Closed-form bounds for a C₂₄H₁₈ non-Kekulé diradical with four hexagons in the Hubbard model

The molecule is C₂₄H₁₈, with the SMILES [CH](c1ccccc1)c1ccc2c([CH]c3ccccc3)cccc2c1. Its 24 carbons, numbered in that order, have one π orbital each, and the 27 bonds are 1–2–…–7, 8–9–…–19, 20–21–22–23–24, 1–8, 2–7, 8–24, 11–23, 12–20 and 14–19. The Hamiltonian is H = −t Σ hᵢⱼ + U Σ nᵢ↑nᵢ↓, where hᵢⱼ = Σσ (c†ᵢσ cⱼσ + h.c.) hops along a bond. Here t = 1 and U = 12, so energies are in units of t.

We bracket E₀, the lowest energy of this finite lattice model with 24 π electrons, from the bond graph and its spectrum. Working figures are rounded, while bounds come from interval arithmetic.

Bounds are rounded outwards (lower ones down, upper ones up), and working figures to the nearest. Gaps and percentages come from the printed bounds, and a percentage after “at least” is rounded down.

The graph is bipartite, with the 13 atoms 1, 3, 5, 7, 9, 11, 13, 15, 17, 19, 20, 22 and 24 on one sublattice and 11 on the other, so by Lieb's theorem the ground state has spin 1. Its adjacency matrix A has two zero eigenvalues, and the others are ±x, where y = x² solves y¹¹ − 27y¹⁰ + 315y⁹ − … − 1101 = 0. So x = 2.41530, 2.18135, 2.08947, 1.79233, 1.47063, 1.33935, 1.14955, 1 (three times) and 0.74270. Dropping the repulsion gives E₀ ≥ −2Σx ≥ −32.362.

At half filling the repulsion equals 6Σ(nᵢ − 1)². Shared equally among each atom's bonds, it leaves 27 dimers, whose lowest states are singlets at w/2 − √(w²/4 + 4), with w the mean of 12/degree over the two ends.

degrees | bonds | w | energy ≥
2 and 2 | 11 | 6 | −0.6056
2 and 3 | 14 | 5 | −0.7016
3 and 3 | 2 | 4 | −0.8285

These add up to −18.1410. Give each atom all of its repulsion and half of each hop. Its d neighbours act as one orbital with hopping √d/2, so that star's lowest energy is 3 − √(9 + d). With 18 of degree 2 and six of degree 3, E₀ ≥ −18×0.3167 − 6×0.4642 = −8.4858.

Langer and Mattis's bound splits H − 72 by spin, into two copies of Tσ + 3Σsᵢ(nᵢσ − ½), where Tσ is one spin's hopping and sᵢ = 2nᵢ,−σ − 1 = ±1 is conserved. With s the diagonal matrix of those signs, each is at least −½tr√(A² + 9 − 3(As + sA)). Changing sign on one sublattice reverses only the last term, so by concavity it can be dropped:
E₀ ≥ 72 − tr√(A² + 9) ≈ 72 − 2(3.8515 + 3.7092 + 3.6559 + 3.4946 + 3.3411 + 3.2854 + 3.2127 + 3×3.1623 + 3.0906) − 2×3 = −8.2558, and the certified bound is E₀ ≥ −8.256.

For upper bounds, let the two spins fill the negative levels of −A with opposite staggered potentials ±Δ. At Δ = 5.8, with ω = √(x² + Δ²), each eigenvalue ±x contributes −x²/ω to the hopping energy and Δ/ω to the total staggered moment.

x | eigenvalues | ω | x²/ω | Δ/ω
2.41530 | 2 | 6.28281 | 0.92851 | 0.92315
2.18135 | 2 | 6.19664 | 0.76788 | 0.93599
2.08947 | 2 | 6.16489 | 0.70819 | 0.94081
1.79233 | 2 | 6.07062 | 0.52918 | 0.95542
1.47063 | 2 | 5.98354 | 0.36145 | 0.96933
1.33935 | 2 | 5.95263 | 0.30136 | 0.97436
1.14955 | 2 | 5.91282 | 0.22349 | 0.98092
1.00000 | 6 | 5.88558 | 0.16991 | 0.98546
0.74270 | 2 | 5.84736 | 0.09433 | 0.99190
0.00000 | 2 | 5.80000 | 0.00000 | 1.00000

The hopping energy is −8.84824, and the moment per atom is m = 0.969022. Each atom's double occupancy is (1 − mᵢ²)/4, and uneven moments only lower the total, so this spin-density wave's repulsion is at most 72(1 − m²) ≈ 4.39174, and E₀ ≤ −4.456.

A product of singlets puts the six-electron ground state on the hexagons {2, 3, 4, 5, 6, 7}, {8, 9, 10, 11, 23, 24} and {14, 15, 16, 17, 18, 19} (at most −1.3998 each) and the two-electron one on 12–20 and 21–22 (6 − √40 = −0.3246 each), and leaves one electron on each of atoms 1 and 13. The other seven bonds average to zero, so E₀ ≤ −4.848.

With the product of singlets, −8.256 ≤ E₀ ≤ −4.848, a gap of 70% of that state's binding energy from separate atoms. A matrix-product state of bond dimension 200 reaches −5.856, so at least 29% of that gap is on the upper side. Redoing the closed-form constructions at other U gives:

U | E₀ ≥ | ≤ spin-density wave | ≤ product of singlets | gap to the best of these
0.5 | −29.745 | −29.382 | −25.356 | 1.2%
1 | −27.390 | −26.424 | −22.926 | 3.7%
2 | −23.400 | −20.638 | −18.700 | 13%
4 | −17.689 | −12.466 | −12.662 | 40%
8 | −11.423 | −6.606 | −7.088 | 61%
16 | −6.409 | −3.356 | −3.673 | 74%